Pairing of 7 active electrons in shells of a cubic grain: quasi-spin bounds

Above three frozen levels, the model keeps four levels at ε = 0, 1, 3, 6 (in model units), with room for 3, 1, 6, 3 time-reversed pairs. Of the 7 electrons, one in level 3 stays unpaired (seniority 1), and its fixed energy 3 is left out. With p_j pairs in level j, and S₊ = Σ S_j₊ creating a pair in any state,
H = 2 p₂ + 6 p₃ + 12 p₄ − G S₊S₋, G = 1.5.
Bound the lowest energy E in this sector.

Bounds are rounded outwards (lower ones down, upper ones up), and the terms that go into them to the safe side. Gaps come from the printed numbers, unless stated otherwise.

Blocking leaves Ω = 3, 1, 5, 3 places for 3 pairs. The levels are quasi-spins 3/2, 1/2, 5/2, 3/2, with S_j₊S_j₋ = p_j(Ω_j − p_j + 1). The Fermi sea p = (3, 0, 0, 0) gives E ≤ 0 − 1.5·(3·1) = −4.5. The total quasi-spin is ≤ 6, so its Casimir gives S₊S₋ ≤ 3·10 = 30 and E ≥ 0 − 1.5·30 = −45. The state φ that attains 30 fills each level to 1/4, and has energy (1/4)·68 − 45 ≤ −28.00.

Cooper pairs as bosons. Since p_j ≥ S_j₊S_j₋/Ω_j, Cauchy–Schwarz shows that each pair has at least the energy z, for any z < 0 with G Σ Ω_j/(2ε_j − z) ≤ 1. At z = −13.349 that sum is 1.5·(3/13.349 + 1/15.349 + 5/19.349 + 3/25.349) < 1, so E ≥ 3·(−13.349) ≥ −40.05.

Schur complement. The state φ draws 3 of 12 places without replacement, so its energy variance is (3·9/11)·[616/12 − (68/12)²] ≤ 47.182. Orthogonal to φ the quasi-spin is ≤ 5, so S₊S₋ ≤ 2·9 and H ≥ 0 − 1.5·18 = −27. The lower root of (−28 − E)(−27 − E) = 47.182 gives E ≥ −34.39.

Two-level pieces. Write H as a sum of three pieces, each with one step of the spectrum and a share of G, so that E is at least the sum of their minima. With q pairs above level k, a piece is tridiagonal in q, for two quasi-spins that Perron–Frobenius makes maximal.
k | piece | quasi-spins | q | lowest ≥
1 | 2 q − 0.3 S₊S₋ | 3/2, 9/2 | 0 to 3 | −5.091
2 | 4 q − 0.63 S₊S₋ | 2, 4 | 0 to 3 | −12.157
3 | 6 q − 0.57 S₊S₋ | 9/2, 3/2 | 0 to 3 | −14.393
Piece 1 has diagonal (−0.9, −1.9, −1.7, −0.3) and off-diagonal −0.3·(√27, 8, √63). Shifted by 5.091, its pivots are 4.19, 2.61, 1.19, 0.0066 > 0.
Piece 2 has diagonal (−3.78, −4.82, −3.34, 0.66) and off-diagonal −0.63·(√48, √84, √72). Shifted by 12.157, its pivots are 8.38, 5.06, 2.23, 0.012 > 0.
Piece 3 has diagonal (−11.97, −4.83, 4.59, 16.29) and off-diagonal −0.57·(√63, 8, √27). Shifted by 14.393, its pivots are 2.42, 1.12, 0.340, 4.9 > 0.
Summing all three, E ≥ −31.65.

Barta. No off-diagonal element of H is positive, so E is at least the least local energy Hψ/ψ of any ψ > 0. With the amplitude Π x_j^p_j on each placement of the 3 pairs, Hψ/ψ = Σ 2ε_j p_j − G[3 + (Σ p_j/x_j)(Σ (Ω_j − p_j) x_j)]. For x = 1, 0.8661, 0.6898, 0.5265, the five lowest of the 16 fillings p and the highest are
(2, 1, 0, 0): 2 − 1.5·(3 + 3.15461·6.0285) ≥ −31.027
(3, 0, 0, 0): 0 − 1.5·(3 + 3·5.8946) ≥ −31.026
(0, 0, 3, 0): 18 − 1.5·(3 + 4.34909·6.8252) ≥ −31.026
(0, 0, 0, 3): 36 − 1.5·(3 + 5.69801·7.3151) ≥ −31.023
(0, 1, 2, 0): 14 − 1.5·(3 + 4.054·6.6489) ≥ −30.932
(1, 0, 0, 2): 24 − 1.5·(3 + 4.79868·6.8416) ≥ −29.746
So E ≥ −31.027.

The projected BCS state (S₁₊ + 0.88 S₂₊ + 0.7 S₃₊ + 0.52 S₄₊)³|blocked⟩/3! has a squared norm of about 41.8, the t³ coefficient of (1 + t)³ (1 + 0.7744 t) (1 + 0.49 t)⁵ (1 + 0.2704 t)³. It has ⟨p⟩ ≈ 1.16, 0.323, 1.12, 0.397 and, from unrounded values, Σ 2ε_j⟨p_j⟩ ≤ 12.10367 and ⟨S₊S₋⟩ ≥ 28.418986, so E ≤ 12.10367 − 1.5·28.418986 ≤ −30.5248. Barta's least and greatest local energies Hψ/ψ for a converged ψ > 0 (16 components, 10 ms) give −30.5269 ≤ E ≤ −30.5268, with ⟨p⟩ ≈ 1.17, 0.324, 1.11, 0.396. That upper bound is a gain of 26.0268 on the sea, of which this projected state misses 0.0077%.

The column G = 1.5 gives the gap from each lower bound above to −30.5268, as a share of that gain. The other two use their own gains, and retuned, unrounded bounds.
method | G = 0.375 | G = 1.5 | G = 6 | time
Casimir | 549% | 56% | 11% | <1 ms
bosons | 197% | 37% | 8.0% | 60 ms
Schur | 455% | 15% | 0.13% | <1 ms
two-level pieces | 61% | 4.3% | 0.22% | 20 ms
Barta | 49% | 1.9% | 0.095% | 20 ms